Pairing of 36 active electrons in levels of a periodic 6×6 tight-binding lattice: quasi-spin bounds

Above three frozen levels, the model keeps four levels at ε = 0, 1, 2, 3 (in model units), with room for Ω = 4, 10, 4, 4 time-reversed pairs. All 36 electrons are paired (seniority 0). With p_j pairs in level j, and S₊ = Σ S_j₊ creating a pair in any state,
H = 2 p₂ + 4 p₃ + 6 p₄ − G S₊S₋, G = 0.06.
Bound the lowest energy E in this sector.

Bounds are rounded outwards (lower ones down, upper ones up), and the terms that go into them to the safe side. Gaps come from the printed numbers, unless stated otherwise.

The levels are quasi-spins 2, 5, 2, 2, with S_j₊S_j₋ = p_j(Ω_j − p_j + 1). The Fermi sea p = (4, 10, 4, 0) gives E ≤ 36 − 0.06·(4·1 + 10·1 + 4·1) = 34.92. The total quasi-spin is ≤ 11, so its Casimir gives S₊S₋ ≤ 18·5 = 90 and E ≥ 36 − 0.06·90 = 30.6. The state φ that attains 90 fills each level to 9/11, and has energy (9/11)·60 − 5.4 ≤ 43.6910.

Schur complement. The state φ draws 18 of 22 places without replacement, so its energy variance is (18·4/21)·[248/22 − (60/22)²] ≤ 13.14758. Orthogonal to φ the quasi-spin is ≤ 10, so S₊S₋ ≤ 17·4 and H ≥ 36 − 0.06·68 = 31.92. With φ's energy rounded down, the lower root of (43.6909 − E)(31.92 − E) = 13.14758 gives E ≥ 30.8927.

Two-level pieces. Write H as a sum of three pieces, each with one step of the spectrum and a share of G, so that E is at least the sum of their minima. With q pairs above level k, a piece is tridiagonal in q, for two quasi-spins that Perron–Frobenius makes maximal.
k | piece | quasi-spins | q | lowest ≥
1 | 2 q − 0.00006 S₊S₋ | 2, 9 | 14 to 18 | 27.99555
2 | 2 q − 0.0033 S₊S₋ | 7, 4 | 4 to 8 | 7.88624
3 | 2 q − 0.05664 S₊S₋ | 9, 2 | 0 to 4 | −1.30195
Piece 1 has diagonal (27.99556, 29.99604, 31.99676, 33.99772, 35.99892) and off-diagonal −0.00006·(√240, √288, √204, √72). Shifted by −27.99555, its pivots are 1.00×10⁻⁵, 1.91, 4.00, 6.00, 8.0 > 0.
Piece 2 has diagonal (7.8878, 9.8482, 11.8218, 13.8086, 15.8086) and off-diagonal −0.0033·(√280, √468, √504, √352). Shifted by −7.88624, its pivots are 0.00156, 0.00734, 3.24, 5.92, 7.9 > 0.
Piece 3 has diagonal (−1.01952, −0.15232, 0.94144, 2.26176, 3.80864) and off-diagonal −0.05664·(√72, √204, √288, √240). Shifted by 1.30195, its pivots are 0.282, 0.332, 0.271, 0.153, 0.086 > 0.
Summing all three, E ≥ 34.5798.

Pair vibrations (RPA). Close the lowest three levels, with 18 pairs and energy 36. Let b = S_j₋/√Ω_j above and S_j₊/√Ω_j below. Then b†b is at most the number of excitations and [b, b†] ≤ 1, so Bogoliubov's sum of squares for true bosons, if stable, still bounds H from below. The modes solve
4/z + 10/(z − 2) + 4/(z − 4) + 4/(6 − z) = 1/0.06.
At z = 4.43941 the left side is at most 0.90103 + 4.09936 + 9.10312 + 2.56314 < 1/0.06, so this chemical potential is stable, and the roots below that are ≤ 0.17768, 2.59531 and 4.43941. Their shifts from the closed levels give the zero-point energy, so E ≥ 36 − (0.17768 − 0) − (2.59531 − 2) − (4.43941 − 4) ≥ 34.7876.

Cauchy–Schwarz. Here the hole ordering S₊S₋ = S₋S₊ + 14 does better. With weights w = 0.04123, 0.15703, 0.1318, 0.66994 of sum 1, S₋S₊ ≤ Σ S_j₋S_j₊/w_j, so H ≥ Σ f_j(p_j) − 0.84 with convex f_j:
f₁ = −(0.06/0.04123)(p + 1)(4 − p), increments −2.9105, 0, 2.9105, 5.8210
f₂ = 2 p − (0.06/0.15703)(p + 1)(10 − p), increments −1.0567, −0.2926, 0.4716, 1.2358, …, 5.8209
f₃ = 4 p − (0.06/0.1318)(p + 1)(4 − p), increments 3.0895, 4.0000, 4.9105, 5.8209
f₄ = 6 p − (0.06/0.66994)(p + 1)(4 − p), increments 5.8209, 6.0000, 6.1791, 6.3582
The 18 smallest increments end at 5.8209 (next: 5.8210) and give p = (3, 10, 4, 1), so E ≥ −5.82101 + 20 + 16 + 5.46263 − 0.84 ≥ 34.80162.

The projected BCS state (S₁₊ + 0.66 S₂₊ + 0.32 S₃₊ + 0.015 S₄₊)¹⁸|0⟩/18! has a squared norm of about 2.87×10⁻⁸, the t¹⁸ coefficient of (1 + t)⁴ (1 + 0.4356 t)¹⁰ (1 + 0.1024 t)⁴ (1 + 0.000225 t)⁴. It has ⟨p⟩ ≈ 4.00, 9.98, 3.97, 0.0572 and, from unrounded values, Σ 2ε_j⟨p_j⟩ ≤ 36.168072 and ⟨S₊S₋⟩ ≥ 22.711473, so E ≤ 36.168072 − 0.06·22.711473 ≤ 34.80539. Barta's least and greatest local energies Hψ/ψ for a converged ψ > 0 (35 components, 10 ms) give 34.80344 ≤ E ≤ 34.80345, with ⟨p⟩ ≈ 4.00, 9.98, 3.96, 0.0628. That upper bound is a gain of 0.11655 on the sea, of which this projected state misses 1.7%.

The column G = 0.06 gives the gap from each lower bound above to 34.80345, as a share of that gain. The other two use their own gains, and retuned, unrounded bounds.
method | G = 0.015 | G = 0.06 | G = 0.24 | time
Casimir | 21077% | 3607% | 152% | <1 ms
Schur | 33397% | 3355% | 95% | <1 ms
two-level pieces | 89% | 192% | 16% | 30 ms
bosons | 1.2% | 14% | 50% | 20 ms
Cauchy–Schwarz | 0.025% | 1.6% | 30% | 40 ms